Ground-state bootstrap of an anharmonic well in a magnetic field

A spinless particle of unit mass and charge moves in ℝ³, with ħ = 1, in a uniform field B = 3 along z. H = ½(p − A)² + V, with A = ½B(−y, x, 0) and
  V = 0.25(x² − 2)² + 0.5y² + 0.25x²y² + 3z² + 3x²z².
Bound the ground energy E₀ on both sides.

Bounds, including those on trial energies, are rounded outwards (lower ones down, upper ones up). Widths, growth factors and percentages come from the printed numbers, and keep two significant digits.

Expanded,
  H = 0.5p_x² + 0.5p_y² + 0.5p_z² − 1.5xp_y + 1.5yp_x + 0.25x⁴ + 0.25x²y² + 3x²z² + 0.125x² + 1.625y² + 3z² + 1.
Means are averaged over the symmetries z → −z; (x, y) → (−x, −y); y → −y with complex conjugation. The equations of motion are
  i[H, x] = p_x + 1.5y
  i[H, y] = p_y − 1.5x
  i[H, z] = p_z
  i[H, p_x] = 1.5p_y − x³ − 0.5xy² − 6xz² − 0.25x
  i[H, p_y] = −1.5p_x − 0.5x²y − 3.25y
  i[H, p_z] = −6x²z − 6z
and stationarity gives
  O = xy: ⟨xp_y⟩ + ⟨yp_x⟩ − 1.5⟨x²⟩ + 1.5⟨y²⟩ = 0
  O = xp_x: ⟨p_x²⟩ + 1.5⟨xp_y⟩ + 1.5⟨yp_x⟩ − ⟨x⁴⟩ − 0.5⟨x²y²⟩ − 6⟨x²z²⟩ − 0.25⟨x²⟩ = 0
  O = yp_y: ⟨p_y²⟩ − 1.5⟨xp_y⟩ − 1.5⟨yp_x⟩ − 0.5⟨x²y²⟩ − 3.25⟨y²⟩ = 0
  O = zp_z: ⟨p_z²⟩ − 6⟨x²z²⟩ − 6⟨z²⟩ = 0
No operator lowers the ground energy, so ⟨O†[H, O]⟩ ≥ 0:
  O = x − iy: −⟨xp_y⟩ + ⟨yp_x⟩ + 1.5⟨x²⟩ + 1.5⟨y²⟩ + 1 ≥ 0
  O = p_x + ip_y: −1.5⟨p_x²⟩ − 1.5⟨p_y²⟩ + ⟨x³p_y⟩ − 0.5⟨x²yp_x⟩ + 0.5⟨xy²p_y⟩ + 6⟨xz²p_y⟩ + 0.25⟨xp_y⟩ − 3.25⟨yp_x⟩ + 1.75⟨x²⟩ + 0.25⟨y²⟩ + 3⟨z²⟩ + 1.75 ≥ 0
  O = p_x − ip_y: 1.5⟨p_x²⟩ + 1.5⟨p_y²⟩ − ⟨x³p_y⟩ + 0.5⟨x²yp_x⟩ − 0.5⟨xy²p_y⟩ − 6⟨xz²p_y⟩ − 0.25⟨xp_y⟩ + 3.25⟨yp_x⟩ + 1.75⟨x²⟩ + 0.25⟨y²⟩ + 3⟨z²⟩ + 1.75 ≥ 0
  O = p_x − ix: −⟨p_x²⟩ + 1.5⟨xp_y⟩ − 1.5⟨yp_x⟩ − ⟨x⁴⟩ − 0.5⟨x²y²⟩ − 6⟨x²z²⟩ + 1.25⟨x²⟩ + 0.25⟨y²⟩ + 3⟨z²⟩ + 0.625 ≥ 0
  O = p_z − iz: −⟨p_z²⟩ − 6⟨x²z²⟩ + 3⟨x²⟩ − 6⟨z²⟩ + 3.5 ≥ 0
Products of x and p are Weyl-ordered.

The lowest Landau level and V ≥ 0 give E₀ ≥ 1.5. With mixed moments, H equals 2.7 + 0.25x²y² + 3x²z² + Σ v†Gv, where the positive pivots of G's Gaussian elimination show that it is a sum of squares:
  v = (x², 1), G = [0.25, −0.5025; −0.5025, 1.11], pivots ≈ 0.25, 0.10
    v†Gv = 0.25x⁴ − 1.005x² + 1.11
  v = (p_y, ip_x, iy, x), G = [0.5, −0.469, −0.872, −0.75; −0.469, 0.5, 0.75, 0.718; −0.872, 0.75, 1.625, 1.29; −0.75, 0.718, 1.29, 1.13], pivots ≈ 0.50, 0.060, 0.027, 0.0014
    v†Gv = 0.5p_x² + 0.5p_y² − 1.5xp_y + 1.5yp_x + 1.13x² + 1.625y² − 1.59
  v = (ip_z, z), G = [0.5, 1.22; 1.22, 3], pivots ≈ 0.50, 0.023
    v†Gv = 0.5p_z² + 3z² − 1.22
So E₀ ≥ 2.7.

By themselves, squares O†O with O above weight 2 add nothing, since their leading terms can't cancel. They count in the rows that impose both ⟨O†O⟩ ≥ 0 and ⟨O†[H, O]⟩ ≥ 0. The weights are 1 for x, y and z and 2 for each momentum. The table has the least and greatest ⟨H⟩ that the constraints allow, for all O up to a weight, from exactly checked semidefinite duals. The width between them is relative to E₀ − min V ≈ 3.79.

constraints | free moments | lower | upper | width | seconds
squares only | 14 | 2.81 | none | — | 0.09
both, weight 2 | 13 | 2.81 | 4.40 | 0.42 | 0.1
both, weight 3 | 34 | 3.7841 | 3.864 | 0.021 | 0.3
both, weight 4 | 71 | 3.791942 | 3.79267 | 1.9×10⁻⁴ | 2
both, weight 5 | 139 | 3.79198214 | 3.7919844 | 6.0×10⁻⁷ | 23

A trial state with 24 oscillator states a mode gives E₀ ≤ 3.79198230. With constraints left out at weight 4, each bound's distance from the opposite end of the best interval, [3.79198214, 3.79198230], grows by the factor in brackets:

restriction | lower | upper
momenta appear in no product | 3.766 (×640) | 4.01 (×320)
no product of two momenta | 3.79148 (×12) | 3.805 (×19)
no O above weight 2 mixes variables | 3.703 (×2200) | 4.00 (×300)
⟨O†[H, O]⟩ ≥ 0 only to weight 3, stationarity kept | 3.7841 (×200) | 3.864 (×100)
⟨O†O⟩ only to weight 3 | 3.7906 (×34) | 3.817 (×36)

With ⟨H⟩ at most the trial state's energy, the constraints bound other means, beside uncertified values.

mean of | certified at weight 4 | an optimum with squares only
L = xp_y − yp_x | [0.1876, 0.1905] | 2.33
x² + y² | [0.7103, 0.7121] | 2.18
x² − y² | [0.2900, 0.2919] | 1.84
(x² + y²)² | [1.0001, 1.0039] | not fixed

The trial states (x + iy)ᵐ exp(−(x² + y²)/4v − z²/0.64) have energies
  m = 0: 0.25/v + 2.26125 + 2.23v + v² ≤ 3.854 at v = 0.3
  m = 1: 0.5/v + 0.76125 + 4.46v + 3v² ≤ 4.031 at v = 0.28
At B = 0, weight 4 and a trial state put the ground energy in [2.93993, 2.94006], so the diamagnetic shift is in [0.851922, 0.852053]. Keeping the zero-field state adds B²⟨x² + y²⟩/8 ≈ 1.226, which is 44% above the shift's upper bound. In other fields, at weight 4:

B | E₀ | ⟨xp_y − yp_x⟩
1.5 | [3.20436, 3.20518] | [0.0484, 0.0514]
4.5 | [4.4796, 4.4860] | [0.47, 0.62]
6 | [5.1945, 5.2040] | [0.93, 1.45]